Electrons at fillings 1/7, 1/3 and 1/2 of the lowest Landau level, in a square quantum well

Spin-polarized electrons on the infinite plane are confined to the lowest Landau level, with ν particles per flux quantum. Lengths are in magnetic lengths ℓ, and energies in e²/ℓ. The heights z and z′ are averaged over the lowest subband of a well of width 3, with density ∝ sin²(πz/3). The pair potential is v(r) = ⟨1/√(r² + (z − z′)²)⟩, with transform v̂(k) = (2π/k)⟨exp(−k|z − z′|)⟩. We bound ε, the least interaction energy per particle less the uniform mean field, in this projected model.

Bounds are rounded outwards: lower ones and their terms down, and upper ones (the trial states' energies) up. Gaps and percentages come from the printed numbers.

The guiding centres Rⱼ have a structure factor s = ⟨|Σⱼ exp(ik·Rⱼ)|²⟩/N ≥ 0, averaged over angles and without the mean density's peak. Write x = k² and [f] = ∫s f exp(−x/2) dx. A particle has on average aₘ = 2ν − 2(−1)ᵐ + [Lₘ] ≥ 0 partners of relative angular momentum m, with Laguerre's Lₘ(x). The statistics make aₘ = 0 for even m. With U = v̂/(4π), ε = ε₀ + [U]/2, where ε₀ = −½∫U exp(−x/2) dx = −0.43035, rounded down. Since s ≥ 0, any W ≤ U has [W] ≤ [U]. A certificate is a W whose moment the constraints bound from below. Interval arithmetic proves each inequality for all x > 0.

Those are the pair constraints. For three-fermion operators O, ⟨O†O + OO†⟩ ≥ 0 gives matrix conditions on the same unknowns. T2 is for a pair with odd m and a hole with angular momentum j about it, up to some m + j. Its diagonal is aₘ/4 + [ψ] ≥ 1, where ψ = 2(i!/(i + l)!) xˡ Lᵢ⁽ˡ⁾(x)² exp(−x/2), i = min(m, j) and l = |m − j|. T1 is for three particles, up to some total angular momentum, and starts with 3a₁ + a₃ ≥ 16 − 16/(3ν).

ν = 1/7.
W = 0.3L₀ + 0.096L₁ + 0.032L₂ + 0.011L₃ = 0.439 − 0.193x + 0.065x²/2 − 0.011x³/6 ≤ U

x | 0.5 | 1 | 1.5 | 2 | 4 | 7.3 | 10 | 15
U | 0.4779 | 0.2943 | 0.2178 | 0.1745 | 0.0994 | 0.0591 | 0.0446 | 0.0307
W | 0.3504 | 0.2767 | 0.2164 | 0.1683 | 0.0697 | 0.0488 | −0.0743 | −1.331

So [W] = 0.45 − 0.878ν + 0.096a₁ + 0.011a₃, and ε ≥ −0.43035 + 0.16228 = −0.26807.

ν = 1/3. Use T2 for m = 1 and j = 2, with ψ = x(2 − x)² exp(−x/2). The optimum with pair constraints alone violates it, with a₁/4 + [ψ] = 0.851.
W = 0.2494L₀ + 0.06325L₁ + 0.0123L₂ + 0.0015L₃ + 0.0102ψ = 0.32645 − 0.09235x + 0.0168x²/2 − 0.0015x³/6 + 0.0102ψ ≤ U

x | 0.5 | 1 | 2.4 | 4 | 6.1 | 13.3
U | 0.4779 | 0.2943 | 0.1511 | 0.0994 | 0.0692 | 0.0343
W | 0.2913 | 0.2484 | 0.1509 | 0.0975 | 0.0685 | 0.0183

So [W] = 0.4041 − 0.6529ν + 0.0607a₁ + 0.0015a₃ + 0.0102(a₁/4 + [ψ] − 1), and ε ≥ −0.43035 + 0.09323 = −0.33712.

ν = 1/2. Use T2 for m = 1 and j = 4, with ψ = (1/12)x³(4 − x)² exp(−x/2). The optimum with pair constraints alone violates it, with a₁/4 + [ψ] = 0.569.
W = 0.231L₀ + 0.064L₁ + 0.011L₂ + 0.02L₃ + 0.016ψ = 0.326 − 0.146x + 0.071x²/2 − 0.02x³/6 + 0.016ψ ≤ U

x | 0.5 | 1 | 2 | 2.9 | 4 | 5.4 | 7 | 10
U | 0.4779 | 0.2943 | 0.1745 | 0.1297 | 0.0994 | 0.0770 | 0.0614 | 0.0446
W | 0.2630 | 0.2194 | 0.1650 | 0.1291 | 0.0967 | 0.0756 | 0.0245 | −0.5939

So [W] ≥ 0.11266 + 0.016(a₁/4 + [ψ] − 1) + 0.02(3a₁ + a₃ − 16/3), and ε ≥ −0.43035 + 0.05633 = −0.37402.

Upper bounds come from Hartree–Fock states. Uniform occupation gives νε₀, and each density wave adds its direct energy less its exchange.

State | ν = 1/7 | ν = 1/3 | ν = 1/2
uniform occupation | −0.0614 | −0.1434 | −0.2151
stripes | −0.2061 (period 5.9) | −0.2837 (period 4.4) | −0.3249 (period 4.2)
triangular Wigner crystal | −0.2401 | −0.3076 | −0.3339
triangular crystal of 2-particle bubbles | −0.1546 | −0.2793 | −0.3284

Optimized lower bounds follow, first from the pair constraints up to a given m, and last with one group of them left out.

Constraints | ν = 1/7 | ν = 1/3 | ν = 1/2 | Time
s ≥ 0 alone | −0.4304 | −0.4304 | −0.4304 | –
m ≤ 1 | −0.2980 | −0.3463 | −0.3807 | 0.03 s
m ≤ 3 | −0.2659 | −0.3384 | −0.3807 | 0.04 s
m ≤ 5 | −0.2546 | −0.3384 | −0.3807 | 0.04 s
m ≤ 7 | −0.2503 | −0.3384 | −0.3778 | 0.06 s
m ≤ 11 | −0.2486 | −0.3376 | −0.3777 | 0.07 s
m ≤ 15 | −0.2485 | −0.3373 | −0.3777 | 0.09 s
m ≤ 19 | −0.2485 | −0.3373 | −0.3777 | 0.1 s
pairs and T1 to 15 | −0.2485 | −0.3373 | −0.3656 | 0.2 s
pairs and T2 to 4 | −0.2485 | −0.3363 | −0.3767 | 0.1 s
pairs and T2 to 10 | −0.2485 | −0.3321 | −0.3625 | 0.3 s
pairs and T1 to 15 and T2 to 16 | −0.2483 | −0.3305 | −0.3614 | 1.1 s
m ≤ 19 without the statistics' zeros | −0.2485 | −0.3381 | −0.3802 | –
m ≤ 19 without aₘ ≥ 0 | −0.3402 | −0.3603 | −0.3778 | –

With gaps relative to the best trial state's gain over uniform occupation:
At ν = 1/7, −0.2483 ≤ ε ≤ −0.2401 (4.6%); T1 and T2 close 2.4% of the gap that pairs leave.
At ν = 1/3, −0.3305 ≤ ε ≤ −0.3076 (14%); T1 and T2 close 23% of the gap that pairs leave.
At ν = 1/2, −0.3614 ≤ ε ≤ −0.3339 (23%); T1 and T2 close 37% of the gap that pairs leave.

The first amplitudes at the relaxations' optima are uncertified, and 0 means under 0.0005.

m | 1 | 3 | 5 | 7
pseudopotential Vₘ | 0.412 | 0.270 | 0.215 | 0.184
ν = 1/7: aₘ with pair constraints | 0 | 0 | 0 | 0
with T1 and T2 | 0 | 0 | 0 | 0
in the best trial state | 0 | 0.01 | 0.10 | 0.39
ν = 1/3: aₘ with pair constraints | 0 | 0.38 | 4.95 | 0.91
with T1 and T2 | 0 | 1.52 | 2.25 | 1.14
in the best trial state | 0.28 | 1.40 | 2.08 | 1.52
ν = 1/2: aₘ with pair constraints | 0.17 | 4.63 | 1.60 | 0
with T1 and T2 | 0.71 | 3.20 | 2.04 | 1.28
in the best trial state | 1.18 | 2.57 | 1.99 | 1.50